Is Seidl's plan optimal for two electrons with a softened Coulomb repulsion?

On a continuous line, the unit cells from x = 0 to 9 have constant densities ρ = A 0.3, B 0.3, C 0.2, D 0.1, E 0.15, F 0.25, G 0.35, H 0.25, J 0.1. Pairs at distance d repel with w = 1/√(d² + 36). V is the least mean repulsion of any plan, a joint distribution of the 2 positions with density ρ.

Bounds on V are rounded outwards (lower ones down, upper ones up), and percentages come from the printed numbers. Numbers after “at least” are rounded down, and those after “within” up, as is the constant κ.

With ∫xρ = 8.5 and ∫x²ρ ≈ 50.07, the mean d² of a pair is at most 2(50.07 − 72.25/2) ≈ 27.9, which would need a fixed centre of mass. As w is falling and convex in d², V ≥ 0.125.

The running totals of ρ are 0.3, 0.6, 0.8, 0.9, 1.05, 1.3, 1.65, 1.9, 2. Seidl's plan puts particles where they reach t and t + 1, for t uniform in (0, 1), moving linearly through
t | positions | repulsion, at the unrounded positions
0 | 0, 4.67 | 0.132
0.05 | 0.17, 5 | 0.130
0.3 | 1, 6 | 0.128
0.6 | 2, 6.86 | 0.130
0.65 | 2.25, 7 | 0.131
0.8 | 3, 7.6 | 0.132
0.9 | 4, 8 | 0.139
1 | 4.67, 9 | 0.135
Integrating over t gives V ≤ 0.13086098. The plan would be optimal if w were convex in d, but w is concave below d ≈ 4.24. The tangent at d = 7.64 stays under w down to 0, and using it on that stretch makes w convex and gives V ≥ 0.12716364. The two differ because neighbours come within 4.00.

A plan on cell centres becomes a continuous one, with the same distances, when all particles slide together across their cells. This one gives V ≤ 0.13022:
probability | cells | d | repulsion, rounded
0.1 | AF | 5 | 0.12804
0.2 | AG | 6 | 0.11785
0.15 | BG | 5 | 0.12804
0.15 | BH | 6 | 0.11785
0.1 | CH | 5 | 0.12804
0.1 | CJ | 6 | 0.11785
0.1 | DF | 2 | 0.15811
0.05 | EE | 0 | 0.16667
0.05 | EF | 1 | 0.16440

For a lower bound, take any plan and round each coordinate up or down at random, independently and without bias, to a mesh of spacing h. That adds a variance of h²/6 on average, so if w″ ≤ κ the repulsion rises by at most κh²/6 for each pair. Here w″ peaks at d² = 54, and κ = 0.000937 suffices. Whatever the plan, each cell's weight goes equally to its ends, giving node occupations m. So for any potential u on the nodes, the rounded plan costs at least the mesh bound, Σmu + min(repulsion − Σu), minimized over all their configurations. For h = 1, with an optimal u rounded:
x = 0, 1, 2, 3, 4, 5, 6, 7, 8, 9: m = 0.15, 0.3, 0.25, 0.15, 0.125, 0.2, 0.3, 0.3, 0.175, 0.05; u = 0.00115, 0.01134, 0.02152, 0.03171, 0.038, 0.04026, 0.03056, 0.02037, 0.01019, 0
Rounded down, Σmu is 0.043575 and the minimum is 0.086136, with particles at 1 and 6.

Finer meshes, with upper bounds from sliding plans across cells of side h (the best of which stands for V in gap/V), give
h | nodes | mesh bound | κh²/6, rounded up | V ≥ | V ≤ | gap/V | time
1 | 10 | 0.12971 | 0.00016 | 0.12955 | 0.13022 | 0.52% | 0.01 s
1/2 | 19 | 0.129837 | 0.000040 | 0.129797 | 0.129944 | 0.11% | <0.01 s
1/4 | 37 | 0.129869 | 0.000010 | 0.129859 | 0.129894 | 0.027% | <0.01 s
1/8 | 73 | 0.1298768 | 0.0000025 | 0.1298743 | 0.1298828 | 0.0065% | 0.02 s
1/16 | 145 | 0.12987833 | 0.00000062 | 0.12987771 | 0.12988001 | 0.0018% | 0.04 s
1/32 | 289 | 0.12987881 | 0.00000016 | 0.12987865 | 0.12987926 | 0.00047% | 0.1 s

In the finest mesh plan, particles can coincide, and the centre of mass has variance 0.66, against 1.4 in Seidl's. A particle's mean distance to its nearest neighbour, by its cell, is (uncertified)
cell | A | B | C | D | E | F | G | H | J
Seidl's plan | 4.89 | 4.93 | 4.71 | 4.30 | 4.36 | 4.92 | 4.91 | 4.53 | 4.17
mesh plan | 5.53 | 5.45 | 5.46 | 2.83 | 0.53 | 3.51 | 5.49 | 5.43 | 5.59

The best of these bounds are 0.12987865 ≤ V ≤ 0.12987926, so Seidl's plan is too high by at least 0.75%. Changing the range in w = 1/√(d² + s), and taking the better of the mesh h = 1/16 and the bounds from Seidl's plan:
s | V ≥ | V ≤ | Seidl's plan | which is
4 | 0.1950 | 0.1951 | 0.1951 | optimal, as the tangent at d = 2.55 leaves w unchanged at all its distances
12.25 | 0.170046 | 0.170051 | 0.170051 | within 0.0030%, but not proved optimal
90.25 | 0.09314 | 0.09315 | 0.09421 | too high by at least 1.1%
324 | 0.053391 | 0.053392 | 0.053725 | too high by at least 0.62%